Temple and Lehmann bounds for a harmonic trap with a Gaussian dimple in the s wave

In the continuum in three dimensions, H = −½∇² + V(r) (ħ = 1, unit mass), with V(r) = r²/2 − 5e^(−8r²). Bound the lowest level E with ℓ = 0, using N-term polynomials in r times r e^(−1.5r) or in r² times r e^(−0.6r²) as reduced radial functions. Errors are relative to the kinetic energy.

Bounds are rounded outwards (lower ones down, upper ones up), and Temple's parameter ρ is rounded down. Errors and the gap come from the printed numbers.

Temple's bound, E ≥ ⟨H⟩ − σ²/(ρ − ⟨H⟩) with σ² = ⟨H²⟩ − ⟨H⟩², follows from (H − E)(H − ρ) ≥ 0. It needs a ρ above ⟨H⟩ and no higher than the rest of this sector's spectrum. Interval arithmetic shows V ≥ 4.78 − 0.022509375/sinh²(0.49r) − 6.384991305 sech²(0.49r). That Pöschl–Teller potential, a constant plus ½[α²s(s − 1)/sinh²(αr) − α²b(b + 1) sech²(αr)] with α = 0.49, s = 0.75 and b = 6.81, adds ½[−α²(b − s − 2n)²] to that constant for n nodes. It therefore has its second level at 4.78 + ½[−(0.49·4.06)²] ≈ 2.801, so take ρ = 2.8. For reference, node counting gives 1.24713 < E < 1.24714, with a kinetic energy near 0.988. The tables give the N-term Ritz upper bound, that state's variance and Temple bound, and Lehmann's lower bound. Brackets give errors from the middle of the node count's interval.

For u = r e^(−1.5r), Hu/u = 1.5/r − 1.125 + 0.5r² − 5e^(−8r²). ⟨1/r⟩ = 3/2 = 1.5, ⟨r²⟩ = 4/3 ≈ 1.33333 and ⟨e^(−8r²)⟩ ≈ 0.0898367, so ⟨H⟩ ≈ 1.34248. The square is 2.25/r² − 3.375/r + 1.265625 + 1.5r − 1.125r² + 0.25r⁴ − 15e^(−8r²)/r + 11.25e^(−8r²) − 5r²e^(−8r²) + 25e^(−16r²), so ⟨H²⟩ ≈ 10.125 − 5.063 + 1.266 + 1.500 − 1.500 + 1.111 − 5.513 + 1.011 − 0.057 + 1.065 ≈ 3.945 and σ² ≈ 2.143. Temple subtracts 2.143/1.458 ≈ 1.470.
With u normalized and ru added, the matrices of 1, H and H² are S ≈ [[1, 1], [1, 1.33333]], H ≈ [[1.34248, 1.34064], [1.34064, 2.66528]] and G ≈ [[3.94489, 0.859955], [0.859955, 9.15063]]. From the unrounded entries, Ritz's equation is λ² − 5.32194λ + 5.34234 ≈ 0. Lehmann's bound, the best Temple bound in the span, is the root below ρ of det(G − ρH − λ(H − ρS)), here λ² − 19.3794λ + 14.0663 ≈ 0.
N | Ritz | its σ² | its Temple bound | Lehmann
1 | 1.343 (9.7%) | 2.14 | −0.13 (139%) | −0.13 (139%)
2 | 1.343 (9.7%) | 2.13 | −0.12 (138%) | 0.755 (50%)
3 | 1.264 (1.7%) | 0.336 | 1.045 (20%) | 1.166 (8.2%)
4 | 1.2529 (0.58%) | 0.0769 | 1.203 (4.5%) | 1.204 (4.4%)
6 | 1.2499 (0.28%) | 0.221 | 1.107 (14%) | 1.206 (4.2%)
8 | 1.2493 (0.22%) | 0.147 | 1.154 (9.4%) | 1.223 (2.4%)
At N = 8 (2.4 s), the Ritz state's innermost 1% of probability carries 71% of σ², and its outermost 1% carries 9%. The node count's ρ = 3.23 would take Lehmann's bound to 1.234 (1.3%).

For u = r e^(−0.6r²), Hu/u = 1.8 − 0.22r² − 5e^(−8r²). ⟨r²⟩ = 5/4 = 1.25 and ⟨e^(−8r²)⟩ = 3√69/529 ≈ 0.0471075, so ⟨H⟩ ≈ 1.28946. The square is 3.24 − 0.792r² + 0.0484r⁴ − 18e^(−8r²) + 2.2r²e^(−8r²) + 25e^(−16r²), so ⟨H²⟩ ≈ 3.24000 − 0.99000 + 0.12604 − 0.84794 + 0.01690 + 0.46070 ≈ 2.00570 and σ² ≈ 0.34299. Temple subtracts 0.34299/1.5105 ≈ 0.2271.
Adding r²u gives S ≈ [[1, 1.25], [1.25, 2.60417]], H ≈ [[1.28946, 1.63868], [1.63868, 5.50606]] and G ≈ [[2.0057, 2.32609], [2.32609, 14.3675]]. From the unrounded entries, Ritz's equation is λ² − 4.57664λ + 4.23800 ≈ 0. Lehmann's is λ² − 5.17490λ + 4.47479 ≈ 0.
N | Ritz | its σ² | its Temple bound | Lehmann
1 | 1.290 (4.3%) | 0.343 | 1.062 (19%) | 1.062 (19%)
2 | 1.2892 (4.3%) | 0.350 | 1.057 (19%) | 1.097 (15%)
3 | 1.275 (2.8%) | 0.316 | 1.067 (18%) | 1.122 (13%)
4 | 1.268 (2.1%) | 0.284 | 1.082 (17%) | 1.128 (12%)
6 | 1.258 (1.1%) | 0.210 | 1.121 (13%) | 1.151 (9.7%)
8 | 1.2532 (0.61%) | 0.147 | 1.158 (9.0%) | 1.174 (7.4%)
At N = 8 (0.1 s), the Ritz state's innermost 1% of probability carries 28% of σ², and its outermost 1% carries 6%.

With ρ = 2.8, the tables give at best 1.223 ≤ E ≤ 1.2493, a gap of 2.7%.